Density-matrix bounds for fluorosilylene (HSiF) as F–Si–H bends, (10e, 8o)

The model geometry is Cs, with these bond lengths in Å: Si–F 1.64; Si–H 1.55. Angle: H–Si–F 97°. From there the angle F–Si–H is set to θ = 75°, 90°, 105°, 120°, 135°, 150°, 165° and 180°. At each point H is the Coulomb Hamiltonian of 10 electrons in the 8 natural orbitals of a ¹A′ CASSCF/cc-pVDZ solution, with 7 inner orbitals (6 a′, 1 a″) kept full. This finite model is defined by its integrals in double precision, and its lower bounds say nothing about the continuum.

Orbitals at 90° (Cs labels; main atomic weights; outer means beyond the valence shells):
1 (a′): on Si; Si 3s 78%, Si 3p 18%
2 (a′): on F; F 2s 87%, F 2p 8%
3 (a′): F 2p
4 (a′): σ(Si–F); F 2p 79%, Si 3p 14%
5 (a″): F 2pπ
6 (a′), 7 (a″): partly outer F p
8 (a′): outer F p

E(θ) is H's lowest singlet eigenvalue, in millihartree (mEh) from −388.945 hartree. The correlation energy will mean its depth below the restricted Hartree–Fock solution of H that is reached from Φ, the closed-shell determinant of these orbitals with most weight in that state. How do the lower bounds hold up along this path, and do MP2 or coupled cluster fall below them?

Energy bounds are rounded outwards (lower ones down, upper ones up), and MP2, CCSD and CCSD(T) energies towards E. The bounds' gaps, and the percentages that follow, come from the printed numbers.

⟨H⟩ is linear in the one- and two-electron density matrices (the moments), so its minimum under conditions that every state obeys is a lower bound, here certified in interval arithmetic. The minimizing moments are called the optimum. With annihilators a, occupations n = a†a and their total N, ⟨B†B⟩ ≥ 0 for any linear combination B of monomials aa (D), a†a† (Q) or a†a (G). For aaa (T1) or a†aa (T2), the three-electron terms cancel in ⟨B†B + BB†⟩ ≥ 0. The moments are spin-invariant, and obey the sum rules ⟨X(N − 10)⟩ = ⟨XS_z⟩ = 0 for X = 1 or a†a.

Full CI gives the trial state Ψ (¹A′), which is numerically exact, so the gaps below are the lower bounds' own slack.
θ | natural occupations | weight of Φ | correlation energy | E ≤
75° | 2.00 2.00 1.98 1.98 1.98 0.02 0.02 0.02 | 0.97 | 99.8 | −80.463
90° | 2.00 2.00 1.98 1.98 1.98 0.02 0.02 0.02 | 0.97 | 100 | −100.308
105° | 2.00 2.00 1.98 1.98 1.98 0.02 0.02 0.02 | 0.97 | 101 | −100.204
120° | 2.00 2.00 1.98 1.98 1.98 0.02 0.02 0.02 | 0.97 | 102 | −85.091
135° | 2.00 2.00 1.98 1.98 1.98 0.02 0.02 0.02 | 0.97 | 103 | −58.091
150° | 2.00 2.00 1.98 1.98 1.98 0.02 0.02 0.02 | 0.97 | 104 | −21.608
165° | 2.00 2.00 1.98 1.98 1.98 0.02 0.02 0.02 | 0.97 | 105 | 19.706
180° | 2.00 2.00 1.98 1.98 1.98 0.02 0.02 0.02 | 0.97 | 107 | 43.077

Lower bounds, with each gap as a share of the correlation energy:
θ | DQ | DQG | DQG+T1 | DQG+T1+T2
75° | −572 (493%) | −82.78 (2.3%) | −82.408 (1.9%) | −80.673 (0.21%)
90° | −596 (496%) | −102.64 (2.3%) | −102.283 (2.0%) | −100.521 (0.21%)
105° | −601 (496%) | −102.60 (2.4%) | −102.23 (2.0%) | −100.421 (0.21%)
120° | −592 (497%) | −87.57 (2.4%) | −87.18 (2.0%) | −85.315 (0.22%)
135° | −570 (497%) | −60.67 (2.5%) | −60.25 (2.1%) | −58.321 (0.22%)
150° | −539 (497%) | −24.32 (2.6%) | −23.85 (2.2%) | −21.846 (0.23%)
165° | −507 (502%) | 16.79 (2.8%) | 17.35 (2.2%) | 19.457 (0.24%)
180° | −492 (500%) | 39.91 (3.0%) | 40.62 (2.3%) | 42.813 (0.25%)
mean seconds | 0.2 | 0.4 | 0.8 | 5.6

Next is the DQG optimum, uncertified. An eigenvalue is the least value of a condition's mean square over B with coefficients of norm 1 (– if above −10⁻⁵).
θ | DQG gap | largest difference from Ψ's occupations | T1 eigenvalue | T2 eigenvalue | gap closed by T1
75° | 2.317 | 0.0015 | −0.00053 | −0.00070 | 16%
90° | 2.332 | 0.0013 | −0.00053 | −0.00072 | 15%
105° | 2.396 | 0.0013 | −0.00056 | −0.00077 | 15%
120° | 2.479 | 0.0013 | −0.00061 | −0.00085 | 16%
135° | 2.579 | 0.0015 | −0.00069 | −0.00096 | 16%
150° | 2.712 | 0.0017 | −0.00082 | −0.0011 | 17%
165° | 2.916 | 0.0018 | −0.0011 | −0.0017 | 19%
180° | 3.167 | 0.0021 | −0.0016 | −0.0026 | 22%

At 90°, Ψ has the leading weights |22222000⟩ 0.971, |22211110⟩ 0.0066, |22121011⟩ 0.0054 (digits are occupations of that point's natural orbitals, in order). The DQG optimum violates T1, for example on orbitals 1 [on Si], 4 [σ(Si–F)] and 6 [partly outer F p]. Take B₁ = a₄↑a₁↓a₁↑ and B₂ = a₆↓a₆↑a₄↑ (braces are anticommutators).
rounded mean of | Ψ | DQG
{B₁†, B₁} = n₁↑n₁↓n₄↑ + (1−n₁↑)(1−n₁↓)(1−n₄↑) = 1 − n₁↑ − n₁↓ − n₄↑ + n₁↑n₁↓ + n₁↑n₄↑ + n₁↓n₄↑ | 0.98937 | 0.98896
{B₂†, B₂} = n₄↑n₆↑n₆↓ + (1−n₄↑)(1−n₆↑)(1−n₆↓) | 0.00044 | 0.00008
{B₁†, B₂} = [n₄↑ + (1−n₄↑)]a†₁↑a†₁↓a₆↓a₆↑ = a†₁↑a†₁↓a₆↓a₆↑ | −0.00902 | −0.01322
In the last column the cross term's size exceeds the Cauchy–Schwarz limit √(0.98896×0.00008) = 0.00889. For B = B₁ + 52B₂, ⟨B†B + BB†⟩ = 0.98896 + 2704×0.00008 − 104×0.01322 = −0.16960, against 1.24105 in Ψ. Alone, this 2×2 block gains next to nothing.

That optimum also violates T2, for example on orbitals 3 [F 2p], 7 [partly outer F p] and 8 [outer F p]. For B = a†₇↓a₈↑a₃↑, {B†, B} = n₃↑(1−n₇↓)n₈↑ + (1−n₃↑)n₇↓(1−n₈↑) = n₇↓ − n₃↑n₇↓ + n₃↑n₈↑ − n₇↓n₈↑ has the mean 0.00031 in Ψ, but −0.00015 in that optimum. Alone, this inequality gains next to nothing.

At 180°, where the DQG gap is largest in mEh, Ψ has the leading weights |22222000⟩ 0.966, |22211110⟩ 0.0076, |22112101⟩ 0.0060. The DQG optimum violates T2, for example on orbitals 2 [on Si], 4, 5 [F 2pπ] and 6, 7 [partly outer F p]. Take B₁ = a†₆↓a₅↑a₂↑ and B₂ = a†₄↓a₇↑a₂↑.
rounded mean of | Ψ | DQG
{B₁†, B₁} = n₂↑n₅↑(1−n₆↓) + (1−n₂↑)(1−n₅↑)n₆↓ = n₆↓ + n₂↑n₅↑ − n₂↑n₆↓ − n₅↑n₆↓ | 0.9778 | 0.9783
{B₂†, B₂} = n₂↑(1−n₄↓)n₇↑ + (1−n₂↑)n₄↓(1−n₇↑) | 0.0033 | 0.0023
{B₁†, B₂} = −[n₂↑ + (1−n₂↑)]a†₄↓a†₅↑a₇↑a₆↓ = −a†₄↓a†₅↑a₇↑a₆↓ | −0.0490 | −0.0522
In the last column the cross term's size exceeds the Cauchy–Schwarz limit √(0.9783×0.0023) = 0.0474. For B = B₁ + 15B₂, ⟨B†B + BB†⟩ = 0.9783 + 225×0.0023 − 30×0.0522 = −0.0702, against 0.2503 in Ψ. Alone, this 2×2 block gives E ≥ 39.93, closing 0.6% of the gap.

That optimum also violates T1, for example on orbitals 2 [on Si], 3 [on F], 4 [F 2pπ], 6 [partly outer F p] and 8 [outer F p]. Take B₁ = a₄↑a₃↑a₂↓ and B₂ = a₈↑a₆↑a₂↓.
rounded mean of | Ψ | DQG
{B₁†, B₁} = n₂↓n₃↑n₄↑ + (1−n₂↓)(1−n₃↑)(1−n₄↑) = 1 − n₂↓ − n₃↑ − n₄↑ + n₂↓n₃↑ + n₂↓n₄↑ + n₃↑n₄↑ | 0.9790 | 0.9788
{B₂†, B₂} = n₂↓n₆↑n₈↑ + (1−n₂↓)(1−n₆↑)(1−n₈↑) | 0.0018 | 0.0008
{B₁†, B₂} = [n₂↓ + (1−n₂↓)]a†₃↑a†₄↑a₈↑a₆↑ = a†₃↑a†₄↑a₈↑a₆↑ | 0.0339 | 0.0342
In the last column the cross term's size exceeds the Cauchy–Schwarz limit √(0.9788×0.0008) = 0.0280. For B = B₁ − 22B₂, ⟨B†B + BB†⟩ = 0.9788 + 484×0.0008 − 44×0.0342 = −0.1388, against 0.3586 in Ψ. Alone, this 2×2 block gains next to nothing.

MP2, CCSD (iterated from the CISD amplitudes) and CCSD(T) are floating-point values for the same H, on the restricted Hartree–Fock solution that Φ relaxes to. A value below a lower bound is marked with the first rung that shows it. A ? means that the printed bounds do not decide. Unmarked values lie above E.
θ | HOMO–LUMO gap (hartree) | MP2 | CCSD | CCSD(T)
75° | 1.41 | −80.369 | −79.63 | −80.12
90° | 1.40 | −100.173 | −99.45 | −99.96
105° | 1.37 | −100.142 | −99.32 | −99.86
120° | 1.32 | −85.196 ? | −84.17 | −84.74
135° | 1.25 | −58.44 < DQG+T1+T2 | −57.12 | −57.73
150° | 1.19 | −22.35 < DQG+T1+T2 | −20.57 | −21.24
165° | 1.14 | 18.18 < DQG+T1+T2 | 20.90 | 20.08
180° | 1.12 | 40.7 < DQG+T1+T2 | 44.54 | 43.43
MP2 is below this H's exact energy at 135°, 150°, 165° and 180°, at 180° by at least 42.813 − 40.7 = 2.113 mEh (2.0% of the correlation energy).

One point's lower bound and another's upper bound enclose E(180°) − E(90°), which the trial energies put at 143.385.
conditions | at least | at most | width over that
DQG | 39.91 − (−100.308) = 140.218 | 43.077 − (−102.64) = 145.717 | 3.8%
DQG+T1 | 40.62 − (−100.308) = 140.928 | 43.077 − (−102.283) = 145.36 | 3.1%
DQG+T1+T2 | 42.813 − (−100.308) = 143.121 | 43.077 − (−100.521) = 143.598 | 0.33%
Even the last rung cannot show that 90° is lower than 105°.